A sum of squares for two coupled anharmonic coordinates

(a) A particle in two dimensions has H = −∇² + V with V = x⁴ − x³y/2 + 4y⁴ + 4x² (ħ²/2m = 1). E₀ is its lowest energy. Enclose E₀ between a sum of squares and a Gaussian.
(b) As in (a), with V = 2x⁴ − x³y/2 + 4y⁴ + 4x².
(c) As in (a), with V = 9x⁴ − x³y/2 + 4y⁴ + 4x².

Bounds are rounded outwards (lower ones down, upper ones up). Gaps and percentages come from the rounded numbers as printed.

(a) For any real vector field W, H = ΣAᵢ†Aᵢ + U with Aᵢ = ∂ᵢ + Wᵢ and U = V + div W − |W|². So E₀ ≥ min U.

W = (2x, 2y) has div W = 4 and |W|² = 4x² + 4y², so
  U = x⁴ − x³y/2 + 4y⁴ − 4y² + 4
    = (x² − xy/4 − y²/2)² + (15/4)(−xy/30 + y² − 8/15)² + (14/15)(xy − 1/14)² + 41/14
and E₀ ≥ 41/14 > 2.92.

W = (2x, 3y/2) has div W = 7/2 and |W|² = 4x² + 9y²/4, so
  U = x⁴ − x³y/2 + 4y⁴ − 9y²/4 + 7/2
    = (x² − xy/4 − y²/4)² + (63/16)(−xy/63 + y² − 2/7)² + (55/126)(xy − 9/220)² + 5593/1760
and E₀ ≥ 5593/1760 > 3.17.

Upper bound. Let ψ² be Gaussian with covariance C = [[α, κ], [κ, β]] and mean 0, so that its kinetic energy is tr C⁻¹/4. Here ⟨V⟩ = 3α² − 3ακ/2 + 12β² + 4α. With α = 1/5, β = 1/5 and κ = 0, E₀ ≤ (5/4 + 5/4) + (3/25 + 12/25 + 4/5) = 39/10 = 3.9.

So 3.17 ≤ E₀ ≤ 3.90, a gap of 19% of the zero-point energy. Numerically (uncertified) E₀ ≈ 3.841. On the same scale the lower bounds 2.92 and 3.17 miss it by 24% and 17%, and the upper by 1.5%.

(b) W = (2x, 2y) has div W = 4 and |W|² = 4x² + 4y², so
  U = 2x⁴ − x³y/2 + 4y⁴ − 4y² + 4
    = 2(x² − xy/8 − y²/4)² + (31/8)(−xy/62 + y² − 16/31)² + (30/31)(xy − 1/30)² + 89/30
and E₀ ≥ 89/30 > 2.96.

W = (9x/4, 3y/2) has div W = 15/4 and |W|² = 81x²/16 + 9y²/4, so
  U = 2x⁴ − x³y/2 + 4y⁴ − 17x²/16 − 9y²/4 + 15/4
    = 2(x² − xy/8 − y²/8 − 17/64)² + (127/32)(−xy/127 + y² − 305/1016)² + (119/254)(xy − 11/68)² + 881/272
and E₀ ≥ 881/272 > 3.23.

Upper bound. Here ⟨V⟩ = 6α² − 3ακ/2 + 12β² + 4α. With α = 1/5, β = 1/5 and κ = 0, E₀ ≤ (5/4 + 5/4) + (6/25 + 12/25 + 4/5) = 201/50 = 4.02.

So 3.23 ≤ E₀ ≤ 4.02, a gap of 20% of the zero-point energy. Numerically (uncertified) E₀ ≈ 3.967. On the same scale the lower bounds 2.96 and 3.23 miss it by 25% and 19%, and the upper by 1.3%.

(c) W = (2x, 2y) has div W = 4 and |W|² = 4x² + 4y², so
  U = 9x⁴ − x³y/2 + 4y⁴ − 4y² + 4
    = 9(x² − xy/36 − y²/18)² + (143/36)(−xy/286 + y² − 72/143)² + (142/143)(xy − 1/142)² + 425/142
and E₀ ≥ 425/142 > 2.99.

W = (5x/2, 3y/2) has div W = 4 and |W|² = 25x²/4 + 9y²/4, so
  U = 9x⁴ − x³y/2 + 4y⁴ − 9x²/4 − 9y²/4 + 4
    = 9(x² − xy/36 − y²/36 − 1/8)² + (575/144)(−xy/575 + y² − 333/1150)² + (567/1150)(xy − 17/252)² + 789/224
and E₀ ≥ 789/224 > 3.52.

Upper bound. Here ⟨V⟩ = 27α² − 3ακ/2 + 12β² + 4α. With α = 3/20, β = 1/5 and κ = 0, E₀ ≤ (5/3 + 5/4) + (243/400 + 12/25 + 3/5) = 221/48 < 4.61.

So 3.52 ≤ E₀ ≤ 4.61, a gap of 24% of the zero-point energy. Numerically (uncertified) E₀ ≈ 4.531. On the same scale the lower bounds 2.99 and 3.52 miss it by 34% and 22%, and the upper by 1.7%.